Bazley's bounds for two particles on a 3-sphere, with Rydberg-dressed repulsion

Two spin-½ fermions on the surface of a 3-sphere in ℝ⁴ have H = −½(∇₁² + ∇₂²) + V, with V = 5/(1 + r⁶) along the chord r, for unit radius. E is the lowest level of symmetry ³D°, whose states are functions of r times (x₁y₂ − x₂y₁)(z₁ + z₂) + (x₁z₂ − x₂z₁)(y₁ + y₂).

Bounds are rounded outwards (lower ones down, upper ones up). Gaps come from the printed numbers.

Write the state as f(r) times the free state with orbital momenta 1 and 2. On f, H = 11/2 + K + V, and means ⟨…⟩ have the weight r⁴(4 − r²)^(5/2) on [0, 2]. Here Krᵏ = ¼k(k + 10) rᵏ − k(k + 3) rᵏ⁻², so Kr² = −10 + 6r². ⟨Krᵏ⟩ = 0 gives ⟨r²⟩ = 5/3, ⟨r⁴⟩ = 10/3, ⟨r⁶⟩ = 15/2, ⟨r⁸⟩ = 55/3 and ⟨r¹⁰⟩ = 143/3.

K has eigenfunctions f₀ = 1 and f₁ = 1 − (3/5)r², at 0 and 6, and ⟨f₁²⟩ = ⟨1 − (6/5)r² + (9/25)r⁴⟩ = 1 − 2 + 6/5 = 1/5. If P projects on the first n, Schwarz's inequality gives Bazley's V ≥ P(PV⁻¹P)⁻¹P. K plus this smaller operator is an n × n matrix with all other levels untouched, so its levels are lower bounds. V⁻¹ = (1 + r⁶)/5 needs
⟨f₀|1 + r⁶|f₀⟩ = ⟨1 + r⁶⟩ = 1 + 15/2 = 17/2
⟨f₀|1 + r⁶|f₁⟩ = ⟨1 − (3/5)r² + r⁶ − (3/5)r⁸⟩ = 1 − 1 + 15/2 − 11 = −7/2
⟨f₁|1 + r⁶|f₁⟩ = ⟨1 − (6/5)r² + (9/25)r⁴ + r⁶ − (6/5)r⁸ + (9/25)r¹⁰⟩ = 143/50.
Normalized, V⁻¹ ≈ [[1.700, −1.565], [−1.565, 2.860]], which is inverted before rounding.
n = 1 gives the level 5/(17/2) ≈ 0.588 < 6, so E − 11/2 ≥ 0.588.
For n = 2, inverting and adding K gives [[1.1857, 0.6489], [0.6489, 6.7048]], with lowest eigenvalue 3.94525 − √(2.75955² + 0.6489²) ≈ 1.110 < 14, so E − 11/2 ≥ 1.110.

Rayleigh–Ritz in the same functions gives upper bounds. Here are the bounds on E − 11/2, with gaps relative to V's shift of this level, about 1.24.
n | lower | upper | gap
1 | 0.588 | 1.466 | 71%
2 | 1.110 | 1.250 | 11%
4 | 1.2357 | 1.2428 | 0.57%
8 | 1.24222 | 1.24233 | 0.0089%
16 | 1.242323214 | 1.242323233 | 1.5×10⁻⁶%
32 | 1.24232323222 | 1.24232323223 | 8.1×10⁻¹⁰%
Altogether 6.74232323222 ≤ E ≤ 6.74232323223.